Density-matrix bounds for the H₈²⁺ ladder as it expands, (6e, 8o)

The 8 protons form a 2 × 4 square grid, numbered row by row, with the spacing r = 0.8, 1, 1.3, 1.6, 2, 2.5 and 3 Å. At each point H is the Coulomb Hamiltonian of 6 electrons in the 8 natural orbitals of a ¹Ag CASSCF/6-31G solution. This finite model is defined by its integrals in double precision, and its lower bounds say nothing about the continuum.

Orbitals at 1 Å (D2h labels; main atomic weights):
1 (ag): σ; H2/H3/H6/H7 1s 71%, H1/H4/H5/H8 1s 25%
2 (b₁u): σ; H1/H4/H5/H8 1s 66%, H2/H3/H6/H7 1s 32%
3 (b₂u): σ; H2/H3/H6/H7 1s 74%, H1/H4/H5/H8 1s 26%
4 (ag): mixed; H1/H4/H5/H8 1s 73%, H2/H3/H6/H7 1s 26%
5 (b₃g): mixed; H1/H4/H5/H8 1s 58%, H2/H3/H6/H7 1s 41%
6 (b₁u): σ*; H2/H3/H6/H7 1s 67%, H1/H4/H5/H8 1s 32%
7 (b₂u): σ*; H1/H4/H5/H8 1s 70%, H2/H3/H6/H7 1s 25%
8 (b₃g): σ*; H2/H3/H6/H7 1s 59%, H1/H4/H5/H8 1s 41%

E(r) is H's lowest singlet eigenvalue, in millihartree (mEh) from −3.007 hartree. The correlation energy will mean its depth below the restricted Hartree–Fock solution of H that is reached from Φ, the closed-shell determinant of these orbitals with most weight in that state. How do the lower bounds hold up along this path, and do MP2 or coupled cluster fall below them?

Energy bounds are rounded outwards (lower ones down, upper ones up), and MP2, CCSD and CCSD(T) energies towards E. The bounds' gaps, and the percentages that follow, come from the printed numbers.

⟨H⟩ is linear in the one- and two-electron density matrices (the moments), so its minimum under conditions that every state obeys is a lower bound, here certified in interval arithmetic. The minimizing moments are called the optimum. With annihilators a, occupations n = a†a and their total N, ⟨B†B⟩ ≥ 0 for any linear combination B of monomials aa (D), a†a† (Q) or a†a (G). For aaa (T1) or a†aa (T2), the three-electron terms cancel in ⟨B†B + BB†⟩ ≥ 0. The moments are spin-invariant, and obey the sum rules ⟨X(N − 6)⟩ = ⟨XS_z⟩ = 0 for X = 1 or a†a.

Full CI gives the trial state Ψ (¹Ag), which is numerically exact, so the gaps below are the lower bounds' own slack.
r | natural occupations | weight of Φ | correlation energy | E ≤
0.8 Å | 1.98 1.95 1.92 0.08 0.05 0.01 0.01 0.00 | 0.92 | 108 | 126.644
1 Å | 1.97 1.92 1.85 0.13 0.07 0.02 0.02 0.01 | 0.88 | 123 | −123.40
1.3 Å | 1.93 1.88 1.69 0.27 0.12 0.05 0.04 0.03 | 0.76 | 149 | −179.80
1.6 Å | 1.87 1.80 1.60 0.33 0.19 0.10 0.07 0.06 | 0.67 | 185 | −136.59
2 Å | 1.72 1.59 1.46 0.39 0.38 0.28 0.10 0.09 | 0.49 | 252 | −56.3
2.5 Å | 1.48 1.32 1.12 0.73 0.59 0.58 0.09 0.09 | 0.21 | 360 | 11.05
3 Å | 1.28 1.16 1.05 0.85 0.79 0.76 0.06 0.05 | 0.11 | 549 | 42.53

Lower bounds, with each gap as a share of the correlation energy:
r | DQ | DQG | DQG+T1 | DQG+T1+T2
0.8 Å | −160 (265%) | 103.5 (21%) | 114.75 (11%) | 125.762 (0.82%)
1 Å | −500 (306%) | −157.7 (28%) | −141.01 (14%) | −125.51 (1.7%)
1.3 Å | −771 (397%) | −234.6 (37%) | −210.9 (21%) | −187.43 (5.1%)
1.6 Å | −834 (377%) | −202.3 (36%) | −176.9 (22%) | −152.81 (8.8%)
2 Å | −777 (286%) | −122.2 (26%) | −98.6 (17%) | −77.6 (8.5%)
2.5 Å | −643 (182%) | −36.8 (13%) | −21.5 (9.0%) | −7.19 (5.1%)
3 Å | −525 (103%) | 10.8 (5.8%) | 16.6 (4.7%) | 27.32 (2.8%)
mean seconds | 0.08 | 0.1 | 0.3 | 1.7

Next is the DQG optimum, uncertified. An eigenvalue is the least value of a condition's mean square over B with coefficients of norm 1 (– if above −10⁻⁵). At 1 Å, 1.3 Å, 1.6 Å, 2 Å, 2.5 Å and 3 Å another singlet is so close that the optimum may resemble a mixture of states.
r | DQG gap | largest difference from Ψ's occupations | T1 eigenvalue | T2 eigenvalue | gap closed by T1
0.8 Å | 23.144 | 0.068 | −0.0086 | −0.014 | 49%
1 Å | 34.3 | 0.24 | −0.017 | −0.025 | 49%
1.3 Å | 54.8 | 0.52 | −0.035 | −0.050 | 43%
1.6 Å | 65.71 | 0.58 | −0.055 | −0.078 | 39%
2 Å | 65.9 | 0.49 | −0.087 | −0.13 | 36%
2.5 Å | 47.85 | 0.20 | −0.11 | −0.17 | 32%
3 Å | 31.73 | 0.30 | −0.12 | −0.16 | 18%

At 0.8 Å, Ψ has the leading weights |22200000⟩ 0.925, |22020000⟩ 0.014, |21111000⟩ 0.014 (digits are occupations of that point's natural orbitals, in order). The DQG optimum violates T2, for example on orbitals 3 [σ] and 5 [mixed]. For B = a†₅↓a₅↑a₃↑ (braces are anticommutators), {B†, B} = n₃↑n₅↑(1−n₅↓) + (1−n₃↑)(1−n₅↑)n₅↓ = n₅↓ + n₃↑n₅↑ − n₃↑n₅↓ − n₅↑n₅↓ has the mean 0.001 in Ψ, but −0.004 in that optimum. Alone, this inequality, the better of two tried, gives E ≥ 104.1, closing 2.6% of the gap.

At 1 Å, Ψ has the leading weights |22200000⟩ 0.875, |22020000⟩ 0.031, |22002000⟩ 0.018. The DQG optimum violates T1, for example on orbitals 2 [σ], 4 [mixed] and 6 [σ*]. For B = a₆↑a₄↑a₂↑, {B†, B} = n₂↑n₄↑n₆↑ + (1−n₂↑)(1−n₄↑)(1−n₆↑) = 1 − n₂↑ − n₄↑ − n₆↑ + n₂↑n₄↑ + n₂↑n₆↑ + n₄↑n₆↑ has the mean 0.007 in Ψ, but −0.008 in that optimum. Alone, this inequality gives E ≥ −157.4, closing 0.9% of the gap.

That optimum also violates T2, for example on orbitals 1, 2, 3 [σ] and 4, 5 [mixed]. Take B₁ = a†₄↓a₅↑a₁↑ and B₂ = a†₂↓a₃↑a₁↑.
rounded mean of | Ψ | DQG
{B₁†, B₁} = n₁↑(1−n₄↓)n₅↑ + (1−n₁↑)n₄↓(1−n₅↑) = n₄↓ − n₁↑n₄↓ + n₁↑n₅↑ − n₄↓n₅↑ | 0.031 | 0.024
{B₂†, B₂} = n₁↑(1−n₂↓)n₃↑ + (1−n₁↑)n₂↓(1−n₃↑) | 0.023 | −0.001
{B₁†, B₂} = [n₁↑ + (1−n₁↑)]a†₂↓a†₅↑a₄↓a₃↑ = a†₂↓a†₅↑a₄↓a₃↑ | −0.014 | −0.016
The last column's −0.001 for B₂ is already impossible, and the cross term makes it worse. For B = B₁ + 2B₂, ⟨B†B + BB†⟩ = 0.024 − 4×0.001 − 4×0.016 = −0.044, against 0.067 in Ψ. Alone, this 2×2 block gains next to nothing.

At 2 Å, where the DQG gap is largest in mEh, Ψ has the leading weights |22200000⟩ 0.486, |22002000⟩ 0.085, |20220000⟩ 0.059. The DQG optimum violates T2, for example on orbitals 1, 2, 3 [σ]. Take B₁ = a†₂↓a₃↑a₂↑ and B₂ = a†₁↓a₃↑a₁↑.
rounded mean of | Ψ | DQG
{B₁†, B₁} = n₂↑(1−n₂↓)n₃↑ + (1−n₂↑)n₂↓(1−n₃↑) = n₂↓ − n₂↑n₂↓ + n₂↑n₃↑ − n₂↓n₃↑ | 0.067 | 0.040
{B₂†, B₂} = n₁↑(1−n₁↓)n₃↑ + (1−n₁↑)n₁↓(1−n₃↑) | 0.046 | 0.029
{B₁†, B₂} = [n₃↑ + (1−n₃↑)]a†₁↓a†₂↑a₂↓a₁↑ = a†₁↓a†₂↑a₂↓a₁↑ | −0.034 | −0.047
In the last column the cross term's size exceeds the Cauchy–Schwarz limit √(0.040×0.029) = 0.034. For B = B₁ + B₂, ⟨B†B + BB†⟩ = 0.040 + 0.029 − 2×0.047 = −0.025, against 0.045 in Ψ. Alone, this 2×2 block gives E ≥ −121.9, closing 0.5% of the gap.

That optimum also violates T1, for example on orbitals 1, 3 [σ], 4 [mixed] and 6 [σ*]. Take B₁ = a₆↑a₃↓a₃↑ and B₂ = a₆↑a₄↑a₁↓.
rounded mean of | Ψ | DQG
{B₁†, B₁} = n₃↑n₃↓n₆↑ + (1−n₃↑)(1−n₃↓)(1−n₆↑) = 1 − n₃↑ − n₃↓ − n₆↑ + n₃↑n₃↓ + n₃↑n₆↑ + n₃↓n₆↑ | 0.180 | 0.308
{B₂†, B₂} = n₁↓n₄↑n₆↑ + (1−n₁↓)(1−n₄↑)(1−n₆↑) | 0.047 | −0.004
{B₁†, B₂} = [n₆↑ + (1−n₆↑)]a†₃↑a†₃↓a₄↑a₁↓ = a†₃↑a†₃↓a₄↑a₁↓ | −0.012 | 0.062
The last column's −0.004 for B₂ is already impossible, and the cross term makes it worse. For B = B₁ − 3B₂, ⟨B†B + BB†⟩ = 0.308 − 9×0.004 − 6×0.062 = −0.100, against 0.675 in Ψ. Alone, this 2×2 block gains next to nothing.

MP2, CCSD (iterated from the CISD amplitudes) and CCSD(T) are floating-point values for the same H, on the restricted Hartree–Fock solution that Φ relaxes to. A value below a lower bound is marked with the first rung that shows it. A – means that the method was not run, the reference being too poor, or did not converge. Unmarked values lie above E.
r | HOMO–LUMO gap (hartree) | MP2 | CCSD | CCSD(T)
0.8 Å | 0.45 | 152.8 | 128.32 | 127.09
1 Å | 0.34 | −88.3 | −120.8 | −122.52
1.3 Å | 0.26 | −128.7 | −174.8 | −177.7
1.6 Å | 0.22 | −66.9 | −128.1 | −132.6
2 Å | 0.19 | 46.7 | −44.4 | −52.9
2.5 Å | 0.16 | 156.3 | – | –
3 Å | 0.04 | −140.4 < DQG | −173.4 < DQG | −244.7 < DQG
MP2 is below this H's exact energy at 3 Å, by at least 27.32 − (−140.4) = 167.72 mEh (31% of the correlation energy). CCSD is below this H's exact energy at 3 Å, by at least 27.32 − (−173.4) = 200.72 mEh (37% of the correlation energy). CCSD(T) is below this H's exact energy at 3 Å, by at least 27.32 − (−244.7) = 272.02 mEh (50% of the correlation energy).

One point's lower bound and another's upper bound enclose E(3 Å) − E(1.3 Å), which the trial energies put at 222.33.
conditions | at least | at most | width over that
DQG | 10.8 − (−179.80) = 190.6 | 42.53 − (−234.6) = 277.13 | 39%
DQG+T1 | 16.6 − (−179.80) = 196.4 | 42.53 − (−210.9) = 253.43 | 26%
DQG+T1+T2 | 27.32 − (−179.80) = 207.12 | 42.53 − (−187.43) = 229.96 | 10%
DQG+T1 proves that 1.3 Å is the lowest of these points in this orbital space, whereas DQG cannot rule out 1.6 Å.